12 repelling beads joined by 18 springs

Classical beads a to l move in three dimensions. Each of the springs ab, ac, ad, bc, bj, cd, de, ef, el, fg, fl, gh, gl, hi, hk, ij, ik, jk has the energy r²/2, and each of the 66 pairs of beads adds 1/r, r being their distance. Springs can cross. Enclose the lowest energy E₀.

Bounds are rounded outwards (lower ones down, upper ones up), the best c down, and energies in other dimensions up. Unless stated otherwise, gaps come from the printed bounds.

For any w > 0, 1/r ≥ m(w) − wr²/2 with m = (3/2)w^(1/3), and equality at w = 1/r³. Giving each pair a weight w leaves Σ m(w) plus a quadratic form in the positions, with the matrix Ω = L − L(w), where L is the springs' graph Laplacian and L(w) that of the weights. So Ω ⪰ 0 proves E₀ ≥ Σ m(w).

Equal weights. The degrees are 3, 3, 3, 3, 3, 3, 3, 3, 3, 3, 3, 3, and det(λ − L) = λ(λ − 4)⁵(λ³ − 8λ² + 16λ − 6)². Its lowest nonzero root, 0.48586, must cover the eigenvalue 12w of L(w), so w = 0.04048 (rounded down) and E₀ ≥ 33.99.

Paths. There are 18, 15, 18, 15 pairs at graph distances D = 1, 2, 3, 4. Try w = c/D³. By Cauchy–Schwarz a pair's r² is at most D times the sum of r² along a shortest path, so it loads each spring there by c/D², shared equally among such paths. The loads, divided by c, are
bj de gh: 1 + 4/4 + 6/9 + 6/16 = 3.0417
ab ad bc cd ef el fg gl hi hk ij jk: 1 + (3/2)/4 + 3/9 + (7/2)/16 = 1.9271
ac fl ik: 1
Loads up to 1 keep Ω ⪰ 0, so c ≈ 0.3288. The unrounded c gives m ≈ 1.0353, 0.5176, 0.3451, 0.2588 and E₀ ≥ 36.49. Testing Ω directly allows c = 0.4708, for 41.13.

Free weights. E is convex in the Gram matrix of the beads, so its minimum in 11 dimensions is easy to find, and its unrounded distances give the best w, here rounded down.
pairs | D | r | w | m | r in 3D
ab ad bc cd ef el fg gl hi hk ij jk | 1 | 1.258 | 0.502 | 1.19214 | 1.26
ac fl ik | 1 | 0.895 | 1.39 | 1.67403 | 0.89
bj de gh | 1 | 1.645 | 0.224 | 0.91098 | 1.65
ae aj bi bk ce cj df dl fh gi gk hl | 2 | 2.757 | 0.0476 | 0.54362 | 2.76
bd eg hj | 2 | 2.058 | 0.114 | 0.72732 | 2.06
af ai ak al cf ci ck cl fi fk il kl | 3 | 3.714 | 0.0195 | 0.40374 | 3.66–3.77
be bh dg dj eh gj | 3 | 3.214 | 0.0301 | 0.46660 | 3.21
ag ah bf bl cg ch di dk ei ek fj jl | 4 | 3.890 | 0.0169 | 0.38493 | 3.89
bg dh ej | 4 | 3.703 | 0.0196 | 0.40443 | 3.70
Ω has the diagonal 0.399, 1.449, 0.399, 1.449, 1.449, 0.399, 1.449, 1.449, 0.399, 1.449, 0.399, 0.399, and exact elimination finds only the positive pivots 0.399, 0.828, 0.02, 0.498, 0.560, 0.126, 0.233, 0.206, 0.01, 0.009, 0.002. So E₀ ≥ 44.243. Weights of 14 digits (0.01 s) give 44.2742, and with the best of 150 descents in 3D,
44.2742 ≤ E₀ ≤ 44.2753.

Relative to the upper bound, the gap is 23% with equal weights, 18% with paths, 7.1% with the best c and 0.0025% with free weights. The relaxed optimum spans 5 dimensions (numerically), with Σx² = 23.7, 23.7, 0.401, 0.401, 0.401 along its principal axes. The trial has Σx² = 23.7, 23.7, 1.20. Of the gap, from unrounded values, under 0.1% is the quadratic form Ω, and the tangents lose over 99.9%, led by the row of af (99.9%). The best energies found in 1D (56.6157) and in 2D (44.8036) obey the same bound.